Order of two Bloch levels at k = (1/2, 0, 1/2) in a body-centred tetragonal lattice with space group I4/m

A particle in the infinite continuum has H = −∇² + V, with

V = 0.5 C₁ − 0.2 C₂
C₁ = cos x cos y
C₂ = cos(2x + y) cos z + cos(x − 2y) cos z

The coordinates are the phases bᵢ·r of the conventional cell's reciprocal basis, so ∇² = ∂x² + ∂y² + 1.5∂z², with energies in units of ħ²b₁²/2m. Reciprocal vectors G = (h, j, l) have integer entries with h + j + l even, and |G|² = h² + j² + 1.5l².

At Bloch vector k = (1/2, 0, 1/2), sector A is even under (x, y, z) → (−x, −y, −z). Sector B is odd under (−x, −y, −z). Bound their lowest levels, E_A and E_B, and Δ = E_B − E_A.

Bounds are rounded outwards (lower ones down, upper ones up), and each term in a sum's upper bound is rounded up. Percentages and bounds on Δ come from the printed numbers.

Term by term V ≥ −(0.5×1 + 0.2×2) = −0.9, and subdividing the cell proves V ≥ v = −0.607.

Sector A has symmetrized waves of kinetic energy 0.625, 1.625, 1.625, …, of which twelve are needed.

function | kinetic energy t | mean square
f₁ = cos(x/2 + z/2) | 0.625 | 1/2
f₂ = cos(x/2 + y − z/2) | 1.625 | 1/2
f₃ = cos(x/2 − y − z/2) | 1.625 | 1/2
f₄ = cos(3x/2 + y + z/2) | 3.625 | 1/2
f₅ = cos(3x/2 − y + z/2) | 3.625 | 1/2
f₆ = cos(x/2 − 2y + z/2) | 4.625 | 1/2
f₇ = cos(3x/2 + y − 3z/2) | 6.625 | 1/2
f₈ = cos(3x/2 − 2y − z/2) | 6.625 | 1/2
f₉ = cos(5x/2 + y − z/2) | 7.625 | 1/2
f₁₀ = cos(x/2 − 2y − 3z/2) | 7.625 | 1/2
f₁₁ = cos(3x/2 − 2y + 3z/2) | 9.625 | 1/2
f₁₂ = cos(5x/2 + y + 3z/2) | 10.625 | 1/2

C₁f₁ = (1/4) f₂ + (1/4) f₃ + (1/4) f₄ + (1/4) f₅
C₂f₁ = (1/4) f₄ + (1/4) f₆ + (1/4) f₇ + (1/4) f₈ + (1/4) f₉ + (1/4) f₁₀ + (1/4) f₁₁ + (1/4) f₁₂
Vf₁ = 0.125 f₂ + 0.125 f₃ + 0.075 f₄ + 0.125 f₅ − 0.05 f₆ − 0.05 f₇ − 0.05 f₈ − 0.05 f₉ − 0.05 f₁₀ − 0.05 f₁₁ − 0.05 f₁₂

So f₁ has energy θ = 0.625, and squared couplings (after normalization) w₂ = 0.125² = 0.015625, w₃ = 0.125² = 0.015625, w₄ = 0.075² = 0.005625, w₅ = 0.125² = 0.015625, w₆ = 0.05² = 0.0025, w₇ = 0.05² = 0.0025, w₈ = 0.05² = 0.0025, w₉ = 0.05² = 0.0025, w₁₀ = 0.05² = 0.0025, w₁₁ = 0.05² = 0.0025 and w₁₂ = 0.05² = 0.0025. Orthogonal to f₁, H ≥ t + v ≥ 1.625 − 0.607 = 1.018. By the Schur complement, any E below 1.018 with Σ w/(t + v − E) ≤ θ − E is a lower bound. At E = 0.546 the sum is 0.03125/0.472 + 0.02125/2.472 + 0.0025/3.472 + 0.005/5.472 + 0.005/6.472 + 0.0025/8.472 + 0.0025/9.472 ≤ 0.0663 + 0.0086 + 0.0008 + 0.0010 + 0.0008 + 0.0003 + 0.0003 = 0.0781, and θ − E = 0.079, so E_A ≥ 0.546. Temple's inequality, with variance Σw = 0.07 and the second level at least 1.018, gives 0.625 − 0.07/0.393 ≥ 0.446. V averages 0 in f₂, so f₁ + u f₂ has energy (0.625 + 0.25 u + 1.625 u²)/(1 + u²), and u = −0.12 gives E_A ≤ 0.610.

Sector B starts at t = 0.625, 1.625, 1.625, …, of which twelve are needed.

function | t | mean square
g₁ = sin(x/2 + z/2) | 0.625 | 1/2
g₂ = sin(x/2 + y − z/2) | 1.625 | 1/2
g₃ = sin(x/2 − y − z/2) | 1.625 | 1/2
g₄ = sin(3x/2 + y + z/2) | 3.625 | 1/2
g₅ = sin(3x/2 − y + z/2) | 3.625 | 1/2
g₆ = sin(x/2 − 2y + z/2) | 4.625 | 1/2
g₇ = sin(3x/2 + y − 3z/2) | 6.625 | 1/2
g₈ = sin(3x/2 − 2y − z/2) | 6.625 | 1/2
g₉ = sin(5x/2 + y − z/2) | 7.625 | 1/2
g₁₀ = sin(x/2 − 2y − 3z/2) | 7.625 | 1/2
g₁₁ = sin(3x/2 − 2y + 3z/2) | 9.625 | 1/2
g₁₂ = sin(5x/2 + y + 3z/2) | 10.625 | 1/2

C₁g₁ = −(1/4) g₂ − (1/4) g₃ + (1/4) g₄ + (1/4) g₅
C₂g₁ = −(1/4) g₄ − (1/4) g₆ − (1/4) g₇ + (1/4) g₈ + (1/4) g₉ − (1/4) g₁₀ + (1/4) g₁₁ + (1/4) g₁₂
Vg₁ = −0.125 g₂ − 0.125 g₃ + 0.175 g₄ + 0.125 g₅ + 0.05 g₆ + 0.05 g₇ − 0.05 g₈ − 0.05 g₉ + 0.05 g₁₀ − 0.05 g₁₁ − 0.05 g₁₂

Here θ = 0.625, and w₂ = 0.125² = 0.015625, w₃ = 0.125² = 0.015625, w₄ = 0.175² = 0.030625, w₅ = 0.125² = 0.015625, w₆ = 0.05² = 0.0025, w₇ = 0.05² = 0.0025, w₈ = 0.05² = 0.0025, w₉ = 0.05² = 0.0025, w₁₀ = 0.05² = 0.0025, w₁₁ = 0.05² = 0.0025 and w₁₂ = 0.05² = 0.0025. E must stay below 1.625 − 0.607 = 1.018. At E = 0.537 the sum is 0.03125/0.481 + 0.04625/2.481 + 0.0025/3.481 + 0.005/5.481 + 0.005/6.481 + 0.0025/8.481 + 0.0025/9.481 ≤ 0.0650 + 0.0187 + 0.0008 + 0.0010 + 0.0008 + 0.0003 + 0.0003 = 0.0869, and θ − E = 0.088, so E_B ≥ 0.537. Temple's inequality, with variance Σw = 0.095, gives 0.625 − 0.095/0.393 ≥ 0.383. V averages 0 in g₂, so g₁ + u g₂ has energy (0.625 − 0.25 u + 1.625 u²)/(1 + u²), and u = 0.12 gives E_B ≤ 0.610.

So far −0.073 ≤ Δ ≤ 0.064, which leaves the order open. Now let P project on a sector's n functions of least kinetic energy, listed above or not. Ritz's upper bound ignores the rest. Schur's lower bound keeps the couplings to them, but lowers V to −0.607 among them. Aronszajn's lowers W = V + 0.607 ≥ 0 to WP(PWP)⁻¹PW, and also bounds the second level, which Temple's inequality needs.

sector | n | Ritz (upper) | Schur | Aronszajn | Temple | (upper − best lower)/splitting | time
A | 1 | 0.625 | 0.547 | 0.555 | 0.446 | 1509% | 4 ms
A | 3 | 0.594 | 0.580 | 0.580 | 0.547 | 302% | 4 ms
A | 7 | 0.5864 | 0.5822 | 0.5823 | 0.5639 | 88% | 5 ms
A | 17 | 0.5840 | 0.5826 | 0.5826 | 0.5737 | 30% | 6 ms
A | 41 | 0.582711 | 0.582699 | 0.582699 | 0.582557 | 0.26% | 10 ms
A | 91 | 0.58270027 | 0.58270015 | 0.58270015 | 0.58269779 | 0.0026% | 25 ms
B | 1 | 0.625 | 0.538 | 0.548 | 0.383 | 1660% | 3 ms
B | 3 | 0.596 | 0.574 | 0.574 | 0.532 | 474% | 3 ms
B | 7 | 0.5805 | 0.5778 | 0.5778 | 0.5644 | 58% | 4 ms
B | 17 | 0.5794 | 0.5779 | 0.5779 | 0.5690 | 32% | 4 ms
B | 41 | 0.578073 | 0.578061 | 0.578061 | 0.577924 | 0.26% | 7 ms
B | 91 | 0.57806192 | 0.57806184 | 0.57806184 | 0.57806025 | 0.0017% | 17 ms

Hence −0.00463843 ≤ Δ ≤ −0.00463823, and B is lower. Among all the levels at this k (uncertified), E_A is band 2 and E_B is band 1.

First-order perturbation theory gives Δ = 0, missing the splitting. Second order gives 0.625 − 0.03125/1 − 0.02125/3 − 0.0025/4 − 0.005/6 − 0.005/7 − 0.0025/9 − 0.0025/10 ≈ 0.58397 for A, which is provably too high, by about 27% of |Δ|. For B it gives 0.625 − 0.03125/1 − 0.04625/3 − 0.0025/4 − 0.005/6 − 0.005/7 − 0.0025/9 − 0.0025/10 ≈ 0.57563, which is provably too low, by about 52% of |Δ|.

Against E_B ≈ 0.578062, at n = 7 the Ritz value, 0.580441, is 0.002379 too high and the Schur bound, 0.577831, is 0.000231 too low. The omitted part of the state has mean kinetic energy 7.0 and mean potential −0.06 (uncertified), where the bound assumes −0.607. Giving every omitted function the least of their kinetic energies, 4.625, makes the Schur bound 0.575716, which multiplies its error by 10. Using the floor −0.9 instead makes the Schur bound 0.577688, which multiplies its error by 1.6.